Bose–Hubbard model on the simple cubic lattice at filling 1/4

Each site of the infinite simple cubic lattice holds any number of bosons, n = b†b. A site has 6 neighbours.
H = −Σ_⟨ij⟩ K_ij + Σ u_i, with K_ij = b_i†b_j + h.c. and u = 10n(n − 1).
Bound e, the lowest energy per site at mean density ⟨n⟩ = 1/4.

Bounds and percentage ranges are rounded outwards (lower ends down, upper ends up). Gaps and other percentages come from the printed numbers.

Anderson's bound writes H as a sum of overlapping cluster Hamiltonians h, each at least its lowest level. A chemical potential handles the density: replacing u by v = u + 6n shifts e by 1.5. Each h conserves N = Σ n, so small N can be diagonalized (levels at or near the minimum are rounded down, to certified floors). For the tail of large N, h is bounded by a sum of one-site floors, since ±K_ij ≤ n_i + n_j.
A bond has h = −K₁₂ + (1/6)(v₁ + v₂). On |1, 1⟩, |2, 0⟩ (symmetrized) it is [2, −2; −2, 16/3]. For N = 0…2 the lowest levels are 0, −0.0001, 1.063. For whole n the floor is (5/3)n² − (5/3)n ≥ 0 on each end, so h ≥ 0 for all N. So e ≥ −1.5 + 3 × (−0.0001) ≥ −1.501.

For the star of bonds around a site, let h be 0.52u + 2.4n at the centre, plus the mean of 0.48u + 2.32n − 3K over its 6 neighbours. For N = 0…7 the lowest levels are 0, −0.1921, −0.1923, −0.051, 0.219, 0.628, 1.216, 2.176. For whole n the floor is 5.2n² − 5.8n ≥ 1.5n − 2.1 on the centre and 0.8n² − (137/150)n ≥ 1.5n − 122/75 on each of 6 tips, so h ≥ 1.5N − 11.86, which is at least 0.14 from N = 8 on. The stars add up to H with u replaced by u + 4.72n, so e ≥ −1.18 − 0.1923 ≥ −1.373.

Trial states bound e from above. The best Gutzwiller product of one-site states that was found has probabilities P(0), P(1), … ≈ 0.755, 0.241, 0.004, <0.001, … with |⟨b⟩| = 0.47. From its unrounded amplitudes, on-site energy 0.0923 and hopping −1.3461 give e ≤ −1.253. Products of clusters of 2 sites, holding 1/6 of the bonds, give −1.257. Those of 4 sites, holding 1/3 of the bonds, give −1.260.

In the table, a cluster's bonds first have equal weights within a class, each with its share of its ends. Then each u, n and bond gets its own weight. The chemical potential is optimized for every entry. Sectors up to the listed N are certified one by one, on symmetric states, which hold the lowest level by Perron–Frobenius. A double star is a bond and every bond that touches it. 'With all neighbours' adds every adjacent site, and all bonds among them. Gaps from the reweighted bounds to −1.260 are relative to T = 1.35, the size of the hopping energy in the cluster product.
clusters | sites | N ≤ | states in the largest sector | e ≥ (equal) | e ≥ (reweighted) | gap | seconds
bonds | 2 | 24 | 13 | −1.501 | −1.501 | 18% | 0.05
4-rings | 4 | 5 | 10 | −1.501 | −1.501 | 18% | 0.02
two 4-rings on one bond | 6, 6 | 7 | 208 | −1.395 | −1.392 | 9.8% | 0.3
stars | 7 | 7 | 44 | −1.373 | −1.373 | 8.4% | 0.06
double stars | 12 | 14 | 8246 | −1.352 | −1.340 | 5.9% | 2
bonds with all neighbours | 12 | 14 | 137360 | −1.350 | −1.339 | 5.9% | 57

Once averaged over the lattice's symmetries, a state has the same ⟨n⟩, ⟨u⟩ and ⟨K⟩ throughout each class, and reweighting exploits that. The optimum of the equally weighted bonds with all neighbours has these uncertified averages:
part | averages | its best share of the class's u or K
α: 2 sites of degree 6 | ⟨n⟩ = 0.25, ⟨u⟩ = 0.060 | 0.58
β: 2 sites of degree 1 | ⟨n⟩ = 0.23, ⟨u⟩ = 0.044 | 0.06
γ: 8 sites of degree 2 | ⟨n⟩ = 0.26, ⟨u⟩ = 0.047 | 0.36
1 bond α–α | ⟨K⟩ = 0.44 | 0.20
2 bonds α–β | ⟨K⟩ = 0.45 | 0.13
8 bonds α–γ | ⟨K⟩ = 0.46 | 0.60
4 bonds γ–γ | ⟨K⟩ = 0.49 | 0.07
After reweighting, ⟨u⟩ = 0.060 on sites and ⟨K⟩ = 0.47 on bonds. Leaving the weights of n, of u or of the bonds unoptimized gives −1.346, −1.343 or −1.349. With all weights free, also making equivalent sites agree on every P(n) up to n = 4 adds nothing visible. At the reweighted optimum (−1.339) the 12-site cluster has N = 3, and P(n) ≈ 0.753, 0.244, 0.003, <0.001, … on a site of degree 6, against 0.755, 0.241, 0.004, <0.001, … in the cluster product. Thus −1.339 ≤ e ≤ −1.260, and the Gutzwiller bound is too high by 0.51% to 6.4% of T.

With the hopping scaled by s, using reweighted double stars:
s | e ≥ | Gutzwiller e ≤ | its largest |⟨b⟩|
1/4 | −0.321 | −0.291 | 0.45
1/2 | −0.653 | −0.599 | 0.46
3/4 | −0.993 | −0.921 | 0.47
5/4 | −1.692 | −1.593 | 0.48
3/2 | −2.048 | −1.939 | 0.48
2 | −2.768 | −2.644 | 0.49
As e is concave in s, the true hopping energy at s = 1 is at least (−2.768 + 1.26)/1 = −1.508 and at most (−1.26 + 0.321)/0.75 = −1.252.